A moment hierarchy for spins 1/2 on a fullerene cage of 12 pentagons and 8 hexagons

All 36 sites have spin s = 1/2. H = Σ J Sᵢ·Sⱼ over 54 bonds:
J = 1 on the path 1–2–…–36, 1–9, 1–22, 2–7, 3–21, 4–19, 5–16, 6–14, 8–12, 10–23, 11–33, 13–32, 15–30, 17–29, 18–27, 20–25, 24–34, 26–35, 28–36, 31–36
It has 6.9×10¹⁰ states and 8 site symmetries. Enclose its ground-state energy E₀.

Bounds are rounded outwards (lower ones down, upper ones up). Gaps and percentages come from the printed bounds.

Luttinger–Tisza. As a matrix, J + diag(μ) ⪰ 0 for μ = 2.09 on {1,9,28,29}, 2.48 on {2,8,10,17,22,27,30,36}, 2.35 on {3,11,12,15,16,21,26,35}, 2.72 on {4,5,7,13,14,18,20,23,25,31,33,34} and 2.69 on {6,19,24,32}. Then H + ½Σ μSᵢ² is a sum of squares, and E₀ ≥ −½Σ μ s(s+1) = −½(4×2.09×0.75 + 8×2.48×0.75 + 8×2.35×0.75 + 12×2.72×0.75 + 4×2.69×0.75) ≥ −33.900. With s² instead, unentangled states have ⟨H⟩ ≥ −11.300.

Or split H into solvable pieces and their symmetry images, and add up the minima. S(A) sums the spins on the sites A:
  0.5 S₁·S(2,9,22) ≥ −0.5×(1/2)×(3/2 + 1) = −0.625; likewise S₉·S(1,8,10), S₂₈·S(27,29,36) and S₂₉·S(17,28,30)
  0.5 S₂·S(1,3,7) ≥ −0.5×(1/2)×(3/2 + 1) = −0.625 [8 images]
  0.5 S₃·S(2,4,21) ≥ −0.5×(1/2)×(3/2 + 1) = −0.625 [8 images]
  0.5 S₄·S(3,5,19) ≥ −0.5×(1/2)×(3/2 + 1) = −0.625 [8 images]
  0.5 S₆·S(5,7,14) ≥ −0.5×(1/2)×(3/2 + 1) = −0.625; likewise S₁₉·S(4,18,20), S₂₄·S(23,25,34) and S₃₂·S(13,31,33)
  0.5 S₇·S(2,6,8) ≥ −0.5×(1/2)×(3/2 + 1) = −0.625; likewise S₁₈·S(17,19,27), S₂₃·S(10,22,24) and S₃₁·S(30,32,36)
Pairs in several pieces get their full J: 2×0.5 = 1 on 1–2, 1–9, 2–3, 2–7, 3–4, 3–21, 4–5, 4–19, 6–7 (and pairs equivalent by symmetry). So E₀ ≥ −4×0.625 − 8×0.625 − 8×0.625 − 8×0.625 − 4×0.625 − 4×0.625 = −22.5. Luttinger–Tisza's optimum would make 0.5 S₇·S(2,6,8) ≈ −1.02, below its minimum.

Singlets on 1–22, 2–7, 3–21, 4–5, 6–14, 8–12, 9–10, 11–33, 13–32, 15–16, 17–29, 18–19, 20–25, 23–24, 26–27, 28–36, 30–31, 34–35 give E₀ ≤ −18×0.75 = −13.5.

Matrix-product states of spin 0 keeping 10, 30, 100 and 300 multiplets (39 s) certify E₀ ≤ −17.398, −17.929, −18.140 and −18.169. From below, minimize ⟨H⟩ over moments that obey ⟨O†O⟩ ≥ 0 for O in a growing span of operators, and two commutator conditions that any ground state meets. Quadratics are Sᵢ·Sⱼ, Sᵢ×Sⱼ and the symmetric traceless tensors SᵢᵃSⱼᵇ. Gaps are relative to the best trial energy, −18.169:
  the identity and the 36 spins, which is Luttinger–Tisza with the best μ (93 moments, <0.1 s): E₀ ≥ −33.878, gap 86%
  + quadratics on the 54 bonds (640 moments, 0.6 s): E₀ ≥ −20.384, gap 12%
  + ⟨[H, Sᵢ·Sⱼ×Sₖ]⟩ = 0 on connected sites, where it needs no new moments (640 moments, 0.5 s): no equation qualifies yet, so no gain
  + ⟨[O†, [H, O]]⟩ ≥ 0 on bonds (655 moments, 0.7 s): E₀ ≥ −19.770, gap 8.8%
So −0.5492 ≤ E₀/36 ≤ −0.5046. Entanglement gains at least −11.3 + 18.169 = 6.869, and the enclosure's width, 1.601, is 23% of that.

The quadratics gain 13.494 in reaching −20.384. That bound barely changes without Sᵢ·Sⱼ, falls to −23.263 (21% of the gain lost) without Sᵢ×Sⱼ and barely changes without the tensors.

Uncertified mean ⟨Sᵢ·Sⱼ⟩ in the last relaxation (trial state in brackets), for 66 of the 630 pairs:
  distance 1: −0.353 (−0.168) on 8 pairs like 1–2, −0.352 (−0.597) on 2 pairs like 1–9, −0.375 (−0.496) on 8 pairs like 2–3, −0.368 (−0.315) on 8 pairs like 2–7, −0.363 (−0.330) on 8 pairs like 3–4, −0.345 (−0.173) on 4 pairs like 3–21, −0.390 (−0.434) on 4 pairs like 4–5
  distance 2: 0.092 (0.083) on 8 pairs like 1–3
  distance 3: −0.158 (−0.048) on 8 pairs like 1–4
  distance 4: 0.148 (0.048) on 8 pairs like 1–5
The pieces' gap of 24% arises as the trial state's unrounded correlations give 0.5 S₁·S(2,9,22) ≈ −0.47 against −0.625, 0.5 S₂·S(1,3,7) ≈ −0.49 against −0.625, 0.5 S₃·S(2,4,21) ≈ −0.50 against −0.625, 0.5 S₄·S(3,5,19) ≈ −0.53 against −0.625, 0.5 S₆·S(5,7,14) ≈ −0.51 against −0.625 and 0.5 S₇·S(2,6,8) ≈ −0.54 against −0.625.

With ⟨H⟩ at most the trial energy, quadratics and commutators certify that in any ground state ⟨Sᵢ·Sⱼ⟩, averaged over the 8 pairs like 1–2, is in [−0.501, 0.001], which leaves its sign open. Likewise S(S+1) ≤ 49.3, so the total spin is at most 6.